Classical Heisenberg spins on the star lattice, with J₁, J₂ and J₄

The infinite star lattice has sites (0,−5), (−5,0), (5,0), (3,1), (1,3), (0,5), repeated with periods (4,4) and (−4,8), with metric R² = x² + xy + y². Each site has a classical unit vector S in three dimensions, and H = Σ J Sᵢ·Sⱼ, counting each pair once, with couplings labelled by symmetry class.

class | R² | example | pairs per site
1 | 3 | (5,0) to (3,1) | 1
2 | 4 | (3,1) to (1,3) | 1/2
4 | 25 | (5,0) to (0,5) | 1

Bound the ground-state energy per site, E₀, for (J₁, J₂, J₄) = (4, −3, 4), (5, 1, −5), (−4, 1, −1) and (−10, 6, −3).

Decimal bounds are rounded outwards (lower ones down, upper ones up). The field that saturates the spins is rounded up, and gaps come from the printed bounds.

The Luttinger–Tisza method relaxes |S| = 1 on every site to ⟨|S|²⟩ = 1 on average. The energy is then a quadratic form in Fourier modes, so E₀ ≥ min λ(k), where λ is the lowest eigenvalue of Λ = ½ Σ J e^(ik·r), summed over the separations r from one sublattice to another. Here k·r = ux + vy, and the sublattices are those of (1,3), (3,1), (0,5), (0,−5), (5,0) and (−5,0). The nonzero upper entries are
Λ₁₂ = (1/2)J₂ e^(i(2u−2v))
Λ₁₃ = (1/2)J₁ e^(i(−u+2v))
Λ₁₄ = (1/2)J₄ e^(−5iu)
Λ₁₅ = (1/2)J₄ e^(5iv)
Λ₁₆ = (1/2)J₁ e^(i(−2u+v))
Λ₂₃ = (1/2)J₄ e^(5iu)
Λ₂₄ = (1/2)J₁ e^(i(u−2v))
Λ₂₅ = (1/2)J₁ e^(i(2u−v))
Λ₂₆ = (1/2)J₄ e^(−5iv)
Λ₃₄ = (1/2)J₂ e^(2iv)
Λ₃₅ = (1/2)J₄ e^(i(5u−5v))
Λ₃₆ = (1/2)J₁ e^(i(−u−v))
Λ₄₅ = (1/2)J₁ e^(i(u+v))
Λ₄₆ = (1/2)J₄ e^(i(−5u+5v))
Λ₅₆ = (1/2)J₂ e^(2iu)

Symmetric points of the zone, with some exact eigenvalues, are:
k₁ = (0°, 0°): (2J₁ − J₂ − 2J₄)/2, (J₂ − J₁ − J₄)/2 (×2), (J₄ − J₁ − J₂)/2 (×2), (2J₁ + J₂ + 2J₄)/2
k₂ = (30°, 0°): (−J₁ − J₂ − 2J₄)/2, (J₂ + 2J₄ − J₁)/2, and four more
k₃ = (30°, 15°): (−J₁ − J₂ − J₄)/2, (J₂ + J₄ − J₁)/2, and four more

For (4, −3, 4), in terms of each class's mean C = ⟨Sᵢ·Sⱼ⟩, the energy per site is E = 4C₁ − (3/2)C₂ + 4C₄ ≥ −19/2. A squared sum of the spins a, b, c, … of a cluster is never negative, and averaging it over the cluster's symmetry images constrains these means. Brackets give the classes of its pairs. Elaborate squares can do better than simple ones, but are listed only where they match the best bound from λ.
On the equilateral triangle a (4,−1), b (5,0), c (3,1) [all pairs in class 1], ⟨|a + b + c|²⟩ = 3 + 6C₁, so L₁ = 1 + 2C₁ ≥ 0. So E + 15/2 = 2L₁ + (3/2)(1 − C₂) + 4(1 + C₄) ≥ 0.
In floating point, λ = −11/2, −9/2, −5.8523 at the symmetric points. The least found is −5.8757, at k = (21.4°, 10.7°). A grid of N steps along each reciprocal period misses at most B(2π/N)²/8, where B sums bounds on Λ's second derivatives in those phases. With B = 137/36, the grids N = 8, 64, 8192 (refined only where needed, in interval arithmetic) have the least λ = −5.8746, −5.8757, −5.875698, and so prove E₀ ≥ −6.17, −5.8803, −5.8757, in 1 s. The eigenvector there would need |S|² = (0.845, 0.845, 0.845, 0.845, 1.310, 1.310) on the sublattices.
Collinear spins at azimuth k·r + φ on the site at r (one φ for each sublattice), with k = (15°, 30°), φ = (0°, 30°, 135°, −105°, 30°, 0°), all at polar angle 90° (as whenever none is given), have C = (−1/3, 1/3, −1) and E = −35/6. Noncoplanar spins, optimized in the 24-site cell with periods (8,8), (−8,16) (directions not listed), have C = (−0.36947, 0.25617, −0.99755) and E ≤ −5.8523. So −5.8757 ≤ E₀ ≤ −5.8523. Relative to the size of the upper bound, the gaps were 62% (bonds), 28% (squares) and 0.40% (Luttinger–Tisza). The lower bound used only ⟨|S|²⟩ = 1, so it holds for every mode. The uniform mode has eigenvalue 13/2, so at magnetization M, E ≥ −5.8757 + 12.3757M², and a field h ≥ 24.76, which adds −hM, saturates the spins.

For (5, 1, −5), E = 5C₁ + (1/2)C₂ − 5C₄ ≥ −21/2. Better, E + 8 = (5/2)L₁ + (1/2)(1 + C₂) + 5(1 − C₄) ≥ 0.
Here λ = −11/2, −7, −7.0887 at the symmetric points. The least found is −7.0887, at k₃. With B = 337/72, the grids N = 8, 64, 8192 each have the least λ = −7.0887, and so prove E₀ ≥ −7.45, −7.0944, −7.0888, in 0.2 s.
Coplanar spins with k = (0°, −30°), φ = (0°, −60°, −60°, 0°, 150°, 150°) have C = (−1/2, 1, 1) and E = −7. Noncoplanar spins, optimized in the 24-site cell with periods (8,8), (−8,16) (directions not listed), have C = (−0.43769, −0.07061, 0.97299) and E ≤ −7.0887. So −7.0888 ≤ E₀ ≤ −7.0887. The gaps were 48% (bonds), 13% (squares) and 0.0014% (Luttinger–Tisza, all from the grid and rounding).

For (−4, 1, −1), E = −4C₁ + (1/2)C₂ − C₄ ≥ −11/2.
On the parallelogram a (5,0), b (3,1), c (1,3), d (−1,4) [ab, cd in class 1; bc in 2; ac, bd in a further class 3, with R² = 13; ad in a further class 6, with R² = 28], ⟨|b + c − a − d|²⟩ = 4 − 4C₁ + 2C₂ − 4C₃ + 2C₆, so 2 − 2C₁ + C₂ − 2C₃ + C₆ ≥ 0. On a (4,−1), b (5,0), c (3,1), d (0,5) [ab, ac, bc in 1; cd in 3; bd in 4; ad in 6], ⟨|3c + d − a − 3b|²⟩ = 20 − 18C₁ − 6C₄ + 6C₃ − 2C₆, so 10 − 9C₁ − 3C₄ + 3C₃ − C₆ ≥ 0. On a (4,−1), b (5,0), c (3,1), d (0,5) [ab, ac, bc in 1; cd in 3; bd in 4; ad in 6], ⟨|3c + d − 2a − 2b|²⟩ = 18 − 16C₁ − 4C₄ + 6C₃ − 4C₆, so 9 − 8C₁ − 2C₄ + 3C₃ − 2C₆ ≥ 0. Adding these three with weights 3, 1 and 1 cancels C₃ and C₆ and leaves L₂ = 25 − 23C₁ + 3C₂ − 5C₄ ≥ 0. So E + 9/2 = (1/6)L₂ + (1/6)(1 − C₁) + (1/6)(1 − C₄) ≥ 0.
Here λ = −9/2, −4.1623, −4.2944 at the symmetric points. The least found is −9/2, at k₁.
Collinear spins with k = (−30°, 30°), φ = (0°, 120°, −90°, −150°, −150°, −90°) have C = (1, 1, 1) and E = −9/2. So E₀ = −9/2. The gaps were 22% (bonds) and 0 (squares).

For (−10, 6, −3), E = −10C₁ + 3C₂ − 3C₄ ≥ −16. Better, E + 308/23 = (10/23)L₂ + (39/23)(1 + C₂) + (19/23)(1 − C₄) ≥ 0.
Here λ = −10, −11.2464, −11.2226 at the symmetric points. The least found is −11.2464, at k₂. With B = 163/48, the grids N = 8, 64, 8192 have the least λ = −11.2400, −11.2463, −11.2464, and so prove E₀ ≥ −11.51, −11.2504, −11.2465, in 0.2 s.
Coplanar spins with k = (57.3°, −16.4°), φ = (0°, −40.9°, 90°, −130.9°, 155.5°, 163.6°) have C = (0.89465, −0.36831, 0.36614) and E ≤ −11.1498. Noncoplanar spins, optimized in the 36-site cell with periods (12,−12), (12,12) (directions not listed), have C = (0.889646, −0.629724, 0.150179) and E ≤ −11.2361. So −11.2465 ≤ E₀ ≤ −11.2361. The gaps were 42% (bonds), 19% (squares) and 0.093% (Luttinger–Tisza).